Is there a gap in a chain of 4 species with biased exchange?

Each site of an infinite chain has the states |0⟩, |1⟩, |2⟩, |3⟩, and H = Σhᵢ, where hᵢ acts on 2 consecutive sites as P₁ + P₂ + P₃ + P₄ + P₅ + P₆, with orthogonal projectors on
P₁: |01⟩ − 3|10⟩
P₂: |02⟩ − 3|20⟩
P₃: 3|03⟩ − |30⟩
P₄: |12⟩ − 2|21⟩
P₅: |13⟩ − 3|31⟩
P₆: 2|23⟩ − |32⟩
Bound Δ, the infimum of the positive spectrum over all finite defects and domain walls between zero-energy states.

All bounds are rounded outwards (lower ones down, upper ones up).

The moves conserve the counts N(1), N(2) and N(3). Up to period 3, the repeating patterns on which no term acts are 0, 1, 2 and 3.

Upper bounds. H maps a finite defect in such patterns only to other shapes and positions of it, and any positive level among these is at least Δ (z is the Bloch phase per step, tried at ±1). A search of hundreds of defects for low levels gave these examples:
- …000 1 000… only hops, in steps of 1. On it 10H = 10 − 3z − 3z⁻¹. At z = 1 this is 2/5.
- …111 2 111… only hops, in steps of 1. On it 5H = 5 − 2z − 2z⁻¹. At z = 1 this is 1/5.
- …000 11 333… reaches more than 1000 shapes. Keeping 3, 10, 40, 200, 1000 of them, always adding the narrowest neighbour (widths up to 3, 4, 5, 7, 8), and minimizing ⟨H²⟩/⟨H⟩, which ignores zero modes, gives Δ ≤ 0.744, 0.256, 0.0494, 0.0148, 0.0136.

On 3 sites, h₁+h₂ splits the strings on which it acts into connected classes:
001 010 100 (and 7 more with this spectrum): [[1,−3,0], [−3,10,−3], [0,−3,9]]/10, eigenvalues 0, 7/10, 13/10
012 021 102 120 201 210: [[3,−4,−3,0,0,0], [−4,9,0,0,−3,0], [−3,0,10,−3,0,0], [0,0,−3,11,0,−4], [0,−3,0,0,10,−3], [0,0,0,−4,−3,17]]/10, eigenvalues 0, 7/10 (×2), 13/10 (×2), 2
013 031 103 130 301 310: [[2,−3,−3,0,0,0], [−3,18,0,0,−3,0], [−3,0,18,−3,0,0], [0,0,−3,2,0,−3], [0,−3,0,0,2,−3], [0,0,0,−3,−3,18]]/10, characteristic polynomial x(x − 2)(100x² − 200x + 27)², eigenvalues 0, (10 − √73)/10 (×2), (10 + √73)/10 (×2), 2
023 032 203 230 302 320: [[9,−4,−3,0,0,0], [−4,11,0,0,−3,0], [−3,0,18,−3,0,0], [0,0,−3,9,0,−4], [0,−3,0,0,2,−3], [0,0,0,−4,−3,11]]/10, characteristic polynomial x(x − 2)(100x² − 200x + 83)², eigenvalues 0, (10 − √17)/10 (×2), (10 + √17)/10 (×2), 2
112 121 211 (and 3 more with this spectrum): [[1,−2,0], [−2,5,−2], [0,−2,4]]/5, eigenvalues 0, 3/5, 7/5
123 132 213 231 312 321: [[10,−4,−4,0,0,0], [−4,3,0,0,−3,0], [−4,0,9,−3,0,0], [0,0,−3,17,0,−4], [0,−3,0,0,11,−4], [0,0,0,−4,−4,10]]/10, eigenvalues 0, 3/5 (×2), 7/5 (×2), 2

Lower bounds. Let εₘ be the least nonzero level of m consecutive terms with open ends. Terms more than 1 apart commute, so their products are ≥ 0, and ‖h‖ ≤ 1. Squaring the block and adding its translates, as Knabe did, then gives Δ ≥ (mεₘ − 1)/(m − 1), which no length below makes positive. A semidefinite program also looks for a γ for which H² − γH splits into positive m-term pieces and positive distant products, so Δ ≥ γ.
m | largest matrix | εₘ ≥ | in the class of | unknowns in the program | γ | seconds
2 | 6 | 0.1455 | 013 | 6 | fails (≈ −0.71) | 0.03
3 | 24 | 0.0615 | 0013 | 96 | fails (≈ −0.13) | 0.09
4 | 60 | 0.0165 | 00113 | 1230 | fails (≈ −0.064) | 2
5 | 180 | 0.00895 | 000113 | – | not run | 0.4

So Δ ≤ 0.0136, and none of these lower bounds is positive.